A particle in a polyomino of 16 squares with three partitions

· A B C ·
· D E F ·
G H I J K
L M N O P

A to P are unit squares. Walls of zero thickness stand between C and F, between F and J and between H and M. Bound the lowest eigenvalue λ of the continuum −∇² in the lettered region, with ψ = 0 on its walls. Then bound the probabilities of some well-occupied squares.

Bounds, including those on probabilities, are rounded outwards (lower ones down, upper ones up). Gaps and the probabilities' ranges come from the printed bounds.

Enlarging the region lowers λ, so the enclosing 5×4 box gives λ ≥ π²(1/25 + 1/16) ≥ 1.011. Rounding it into a disc of the same area 16 also lowers it (Faber–Krahn), so λ ≥ 2.4048²π/16 ≥ 1.135. Along a wall-to-wall chord of length ℓ, the kinetic energy is at least π²/ℓ² per unit probability. Summed over the axis-parallel chords through a point, 1/ℓ² is 1/25 + 1/16 = 41/400 in I and N; 1/25 + 1/9 = 34/225 in H; 1/16 + 1/9 = 25/144 in B and E; 1/9 + 1/9 = 2/9 in A and D; 1/25 + 1/4 = 29/100 in G, J, K, L, O and P; 1/25 + 1 = 26/25 in M; and no less in C and F. So λ ≥ 41π²/400 ≥ 1.011.

The inscribed 2×3 rectangle ABDEHI gives λ ≤ 13π²/36 ≤ 3.565. A better trial state mixes the normalized ground states of four rectangles, each extended by zero: u₁ on ABDEHI (2×3, level 3.565), u₂ on IJKNOP (3×2, level 3.565), u₃ on GHIJK (5×1, level 10.27) and u₄ on DEF (3×1, level 10.97). Where they overlap, (∫uᵢuⱼ, ∫∇uᵢ·∇uⱼ) is (0.0347, −0.242) for u₁u₂; (0.264, 0.394) for u₁u₃; (0.580, 1.28) for u₁u₄; (0.439, 1.26) for u₂u₃. These are rounded to the safe side, and ψ = 10u₁ + 9u₂ + u₃ + u₄ has ∫ψ² ≥ 214.028 and ∫|∇ψ|² ≤ 679.105, so λ ≤ 3.173.

Hersch's method gives each shared edge its own number p, and adds p∫ψ² over that edge to the energy on one side and −p∫ψ² on the other, which changes nothing in total. Each square then separates into intervals with these Robin coefficients at their ends (∞ at walls), and λ is at least the lowest square's level. The table gives each interval's two coefficients and its ground state, with rounded constants and coordinates measured within the square, and adds up the exact levels, each rounded down.

square | x ends: ground state | y ends: ground state | level ≥
A | (∞, −0.3): sin(1.35x) | (−0.8, ∞): sin(0.759(1−y)) | 1.829 + 0.576 = 2.405
B | (0.3, 2.7): sin(1.33(1−x) + 0.46) | (−0.8, ∞): sin(0.759(1−y)) | 1.777 + 0.576 = 2.353
C | (−2.7, ∞): sinh(2.67(1−x)) | (∞, ∞): sin(πy) | −7.153 + 9.869 = 2.716
D | (∞, −0.3): sin(1.35x) | (−0.1, 0.8): cos(0.707y + 0.14) | 1.829 + 0.499 = 2.328
E | (0.3, 2.7): sin(1.33(1−x) + 0.46) | (−0.1, 0.8): cos(0.707y + 0.14) | 1.777 + 0.499 = 2.276
F | (−2.7, ∞): sinh(2.67(1−x)) | (∞, ∞): sin(πy) | −7.153 + 9.869 = 2.716
G | (∞, −1.7): sinh(1.55x) | (1.7, ∞): sin(2.22(1−y)) | −2.418 + 4.944 = 2.526
H | (1.7, −0.8): sinh(0.596x + 0.37) | (∞, 0.1): sin(1.63y) | −0.356 + 2.663 = 2.307
I | (0.8, 1): cos(1.25x − 0.57) | (0.7, 0.1): cos(0.825y − 0.70) | 1.554 + 0.679 = 2.233
J | (−1, 1): exp(−x) | (0.4, ∞): sin(1.79(1−y)) | −1.000 + 3.206 = 2.206
K | (−1, ∞): (1−x) | (−0.1, ∞): sin(1.50(1−y)) | 2.263
L | (∞, 1.6): sin(2.20x) | (∞, −1.7): sinh(1.55y) | 4.838 − 2.418 = 2.420
M | (−1.6, −2.6): cosh(2.69x − 0.68) | (∞, ∞): sin(πy) | −7.262 + 9.869 = 2.607
N | (2.6, 0.1): sin(1.22x + 0.44) | (∞, −0.7): sin(0.921y) | 1.477 + 0.847 = 2.324
O | (−0.1, 1.1): cos(0.812x + 0.12) | (∞, −0.4): sin(1.26y) | 0.659 + 1.598 = 2.257
P | (−1.1, ∞): sinh(0.553(1−x)) | (∞, 0.1): sin(1.63y) | −0.307 + 2.663 = 2.356

Hence λ ≥ 2.206, set by J. Subdividing tightens this. Each row below uses the optimal p on its grid for the lower bound, and Rayleigh–Ritz with piecewise biquadratic functions for the upper one. Graded parts grow as 1:3:5:… from both ends.

parts per side | numbers p | functions | lower | upper | gap/upper | time
1 | 20 | 40 | 2.287 | 2.784 | 18% | 10 ms
2 equal | 104 | 208 | 2.403 | 2.717 | 12% | 30 ms
4 equal | 464 | 928 | 2.508 | 2.681 | 6.5% | 60 ms
8 equal | 1952 | 3904 | 2.572 | 2.662 | 3.4% | 0.2 s
8 graded | 1952 | 3904 | 2.609 | 2.649 | 1.5% | 0.2 s
16 graded | 8000 | 16000 | 2.632 | 2.646 | 0.53% | 1.4 s

The certificate's 2.206 closes 71% of the gap between Faber–Krahn's 1.135 and the upper bound 2.646.

Add a potential ±v where the ground state has probability P. As a trial state it gives λ(±v) ≤ λ ± vP, so with λ ≤ 2.646, Hersch's lower bounds on λ(+v) and λ(−v) confine P.

place | v | λ(+v) ≥ | λ(−v) ≥ | proved range of P | best trial state
I | 1 | 2.833 | 2.362 | 18.7% to 28.4% | 23.2%
E | 1 | 2.811 | 2.363 | 16.5% to 28.3% | 22.2%
D | 1 | 2.743 | 2.463 | 9.7% to 18.3% | 13.9%
H | 1 | 2.700 | 2.530 | 5.4% to 11.6% | 8.3%